Ground-state bootstrap of an anharmonic well in a magnetic field

A spinless particle of unit mass and charge moves in ℝ², with ħ = 1, in a uniform field B = 1 across the plane. H = ½(p − A)² + V, with A = ½B(−y, x) and
  V = −0.5x² + x⁴ + 0.5y² + 2x³.
Bound the ground energy E₀ on both sides.

Bounds, including those on V and trial energies, are rounded outwards (lower ones down, upper ones up). Widths, growth factors and percentages come from the printed numbers, and keep two significant digits.

Expanded,
  H = 0.5p_x² + 0.5p_y² − 0.5xp_y + 0.5yp_x + x⁴ + 2x³ − 0.375x² + 0.625y².
Means are averaged over the symmetry y → −y with complex conjugation. The equations of motion are
  i[H, x] = p_x + 0.5y
  i[H, y] = p_y − 0.5x
  i[H, p_x] = 0.5p_y − 4x³ − 6x² + 0.75x
  i[H, p_y] = −0.5p_x − 1.25y
and stationarity gives
  O = y: ⟨p_y⟩ − 0.5⟨x⟩ = 0
  O = p_x: 0.5⟨p_y⟩ − 4⟨x³⟩ − 6⟨x²⟩ + 0.75⟨x⟩ = 0
  O = xy: ⟨xp_y⟩ + ⟨yp_x⟩ − 0.5⟨x²⟩ + 0.5⟨y²⟩ = 0
  O = xp_x: ⟨p_x²⟩ + 0.5⟨xp_y⟩ + 0.5⟨yp_x⟩ − 4⟨x⁴⟩ − 6⟨x³⟩ + 0.75⟨x²⟩ = 0
  O = yp_y: ⟨p_y²⟩ − 0.5⟨xp_y⟩ − 0.5⟨yp_x⟩ − 1.25⟨y²⟩ = 0
No operator lowers the ground energy, so ⟨O†[H, O]⟩ ≥ 0:
  O = x − iy: −⟨xp_y⟩ + ⟨yp_x⟩ + 0.5⟨x²⟩ + 0.5⟨y²⟩ + 1 ≥ 0
  O = p_x + ip_y: −0.5⟨p_x²⟩ − 0.5⟨p_y²⟩ + 4⟨x³p_y⟩ + 6⟨x²p_y⟩ − 0.75⟨xp_y⟩ − 1.25⟨yp_x⟩ + 6⟨x²⟩ + 6⟨x⟩ + 0.25 ≥ 0
  O = p_x − ip_y: 0.5⟨p_x²⟩ + 0.5⟨p_y²⟩ − 4⟨x³p_y⟩ − 6⟨x²p_y⟩ + 0.75⟨xp_y⟩ + 1.25⟨yp_x⟩ + 6⟨x²⟩ + 6⟨x⟩ + 0.25 ≥ 0
  O = p_x − ix: −⟨p_x²⟩ + 0.5⟨xp_y⟩ − 0.5⟨yp_x⟩ − 4⟨x⁴⟩ − 6⟨x³⟩ + 6.75⟨x²⟩ + 6⟨x⟩ + 0.125 ≥ 0
  O = p_y − iy: −⟨p_y²⟩ + 0.5⟨xp_y⟩ − 0.5⟨yp_x⟩ − 1.25⟨y²⟩ + 1.125 ≥ 0

The lowest Landau level and V ≥ −2.934, which a sum of squares proves, give E₀ ≥ −2.434. With mixed moments, H equals −0.83 + v†Gv, where the positive pivots of G's Gaussian elimination show that it is a sum of squares:
  v = (p_y, ip_x, iy, x², x, 1), G = [0.5, −0.133, −0.547, 0, −0.25, 0; −0.133, 0.5, 0.25, −0.673, −0.576, 0.576; −0.547, 0.25, 0.625, −0.152, 0.129, 0.13; 0, −0.673, −0.152, 1, 1, −0.792; −0.25, −0.576, 0.129, 1, 1.209, −0.673; 0, 0.576, 0.13, −0.792, −0.673, 0.801], pivots ≈ 0.50, 0.46, 0.0031, 0.025, 0.0034, 0.0045
So E₀ ≥ −0.83.

By themselves, squares O†O with O above weight 2 add nothing, since their leading terms can't cancel. They count in the rows that impose both ⟨O†O⟩ ≥ 0 and ⟨O†[H, O]⟩ ≥ 0. The weights are 1 for x and 2 for y and each momentum. The table has the least and greatest ⟨H⟩ that the constraints allow, for all O up to a weight, from exactly checked semidefinite duals. The width between them is relative to E₀ − min V ≈ 2.12.

constraints | free moments | lower | upper | width | seconds
squares only | 11 | −0.823 | none | — | 0.02
both, weight 2 | 7 | −0.823 | 0.61 | 0.68 | 0.04
both, weight 3 | 15 | −0.8147 | −0.68 | 0.064 | 0.06
both, weight 4 | 24 | −0.8108841 | −0.810838 | 2.2×10⁻⁵ | 0.2
both, weight 5 | 42 | −0.81087891 | −0.81087846 | 2.1×10⁻⁷ | 0.5

A trial state with 46 oscillator states a mode gives E₀ ≤ −0.81087881. With constraints left out at weight 4, each bound's distance from the opposite end of the best interval, [−0.81087891, −0.81087881], grows by the factor in brackets:

restriction | lower | upper
momenta appear in no product | −0.8156 (×890) | 0.61 (×35000)
no product of two momenta | −0.81100 (×23) | −0.80999 (×22)
no O above weight 2 mixes variables | −0.8120 (×210) | −0.776 (×850)
⟨O†[H, O]⟩ ≥ 0 only to weight 3, stationarity kept | −0.8144 (×670) | −0.733 (×1900)
⟨O†O⟩ only to weight 3 | −0.810955 (×14) | −0.8064 (×110)

With ⟨H⟩ at most the trial state's energy, the constraints bound other means, beside uncertified values.

mean of | certified at weight 4 | an optimum with squares only
L = xp_y − yp_x | [1.08846, 1.08856] | 1.09
x² + y² | [2.72017, 2.72026] | 2.70
x | [−1.43069, −1.43063] | −1.43
x² − y² | [1.75920, 1.75927] | 1.74
(x² + y²)² | [9.31906, 9.31940] | not fixed

The trial states (x + iy)ᵐ exp(−(x² + y²)/4v) have energies
  m = 0: 0.25/v + 0.25v + 3v² ≤ 1.167 at v = 0.33
  m = 1: 0.5/v − 0.5 + 0.5v + 9v² ≤ 2.127 at v = 0.29
At B = 0, weight 4 and a trial state put the ground energy in [−0.88116, −0.88086], so the diamagnetic shift is in [0.069981, 0.070282]. Keeping the zero-field state adds B²⟨x² + y²⟩/8 ≈ 0.339, which is 380% above the shift's upper bound. In other fields, at weight 4:

B | E₀ | ⟨xp_y − yp_x⟩
0.5 | [−0.862954, −0.862907] | [0.5367, 0.5370]
1.5 | [−0.728744, −0.728705] | [1.6626, 1.6632]
2 | [−0.621301, −0.621276] | [2.2592, 2.2595]